First hole band in a continuum model of WSe₂/MoS₂ at 3°

Take a moiré period of 5.0 nm and a mass of 0.43 mₑ, rounded so that a wave p = (h, j), in reciprocal vectors 60° apart, costs 187|p|² = 187(h² + hj + j²) meV. Summing over g = (1, 0), (−1, 1), (0, −1), and with illustrative couplings, one valley's holes see −42 Σ cos(g·r + 55°). K is (1/3, 1/3). With bands E₁(k) ≤ E₂(k) ≤ …, bound the first one's width W and the gap Δ = min E₂ − max E₁.

Bounds not marked as approximate are rounded outwards (lower ones down, upper ones up), scaled squared distances up and margins down. Percentages and bounds on W and Δ come from the printed numbers.

The potential is at least −72.3, so H ≥ 187|p|² − 72.3. Using that on the waves beyond a cutoff, in the Schur complement, gives a lower matrix to set against Ritz's. At Γ and ±K, combine each wave with its turns by 120°, which takes (1, 0) to (−1, 1), and by 240°, weighted by 1, ωᵐ and ω²ᵐ, with ω = exp(2πi/3). H conserves this rotation index m, and the waves with |p|² ≤ 1/3 give these small matrices:

k | m | diagonal entry | lowest level ≤ | with more waves
Γ | 0 | 0 | 0 | [−11.3, −11.2]
Γ | 1 | – | – | [164.1, 164.2]
Γ | 2 | – | – | [164.1, 164.2]
K | 0 | 187/3 − 42 cos 55° ≈ 38.24 | 38.3 | [33.5, 33.6]
K | 1 | 187/3 − 42 cos 175° ≈ 104.17 | 104.2 | [91.6, 91.7]
K | 2 | 187/3 − 42 cos 295° ≈ 44.58 | 44.6 | [41.1, 41.2]

Time reversal gives −K the levels of K, with m = 1 and 2 exchanged. In the whole zone |k| ≤ 1/√3, and one lower matrix serves for all levels below 146 if the omitted waves lie higher:

waves | omitted waves at least | upper − lower for E₁ and E₂ at the corners
13 | 187(√4 − 1/√3)² − 72.3 ≈ 306 | up to about 2.8
19 | 187(√7 − 1/√3)² − 72.3 ≈ 728 | up to about 0.016

The symmetry k → −k, the rotations and a mirror with complex conjugation leave 1/12 of the zone, a triangle with corners Γ = (0, 0), M = (1/2, 0) and K = (1/3, 1/3). Cut it into cells, and let μ ≤ E₁ be the lower matrix's least eigenvalue. For any point c, μ − 187|k − c|² is concave in k, so its least value at the corners bounds the whole cell. With rounded entries, four triangles give E₁ ≥ −11.6:

corners | μ there | c | 187 × squared distance to c | least difference
Γ, (1/4, 0), (1/12, 1/12) | −11.3, −0.8, −7.8 | (0.01, 0) | 0.1, 10.8, 3.5 | −11.6
(1/12, 1/12), (1/4, 0), (1/6, 1/6) | −7.8, −0.8, 2.7 | (1/12, 1/12) | 0, 3.9, 3.9 | −7.8
(1/6, 1/6), M, K | 2.7, 21.5, 33.5 | (1/6, 1/6) | 0, 15.6, 15.6 | 2.7
(1/4, 0), M, (1/6, 1/6) | −0.8, 21.5, 2.7 | (0.25, 0.01) | 0.1, 11.3, 3.5 | −0.9

From above, freeze each cell's lowest state at its centre. Its energy is convex in k, so the corners prove E₁ ≤ 39.7:

corners | frozen state's energy there
Γ, M, (1/6, 1/6) | −9.6, 31.7, 3.0
(1/6, 1/6), (1/3, 1/12), (1/4, 1/4) | 3.2, 12.9, 19.5
(1/4, 1/4), (1/3, 1/12), K | 19.5, 13.7, 39.7
(1/3, 1/12), M, K | 15.9, 23.7, 38.1

E₂ is bounded from below like E₁, after adding to the lower matrix a large multiple of the projector on the centre's lowest state, which has rank one. Conversely, E₁ ≤ −11.279 at Γ, E₁ ≥ 33.564 at K and E₂ ≤ 41.142 at K, so Δ ≤ 7.578 and W ≥ 44.843. The slack is the distance to that, as a share of it. Now bisect the worst cell repeatedly, each half keeping its parent's bound if that is better. Here the corner values and distances aren't rounded.

triangles, at most | min E₁ ≥ | max E₁ ≤ | min E₂ ≥ | W ≤ | slack | time
4 | −11.4 | 39.7 | 37.9 | 51.1 | 14% | 60 ms
16 | −11.31 | 34.17 | 40.21 | 45.48 | 1.4% | 0.2 s
64 | −11.308 | 33.576 | 41.137 | 44.884 | 0.091% | 0.8 s

So 44.843 ≤ W ≤ 44.884 and 7.561 ≤ Δ ≤ 7.578 meV. The band is isolated, with Δ/W ≥ 0.16, and has m = 0, 0 and 0 at Γ, K and −K.

As the amplitude varies from its 42 meV, these are the lowest state's m and the least margin by which it lies below the next:

amplitude | Γ | K | −K
2 | 0, by 185 | 0, by 0.30 | 0, by 0.30
6 | 0, by 181 | 0, by 0.93 | 0, by 0.93
20 | 0, by 169 | 0, by 3.3 | 0, by 3.3
60 | 0, by 146 | 0, by 11 | 0, by 11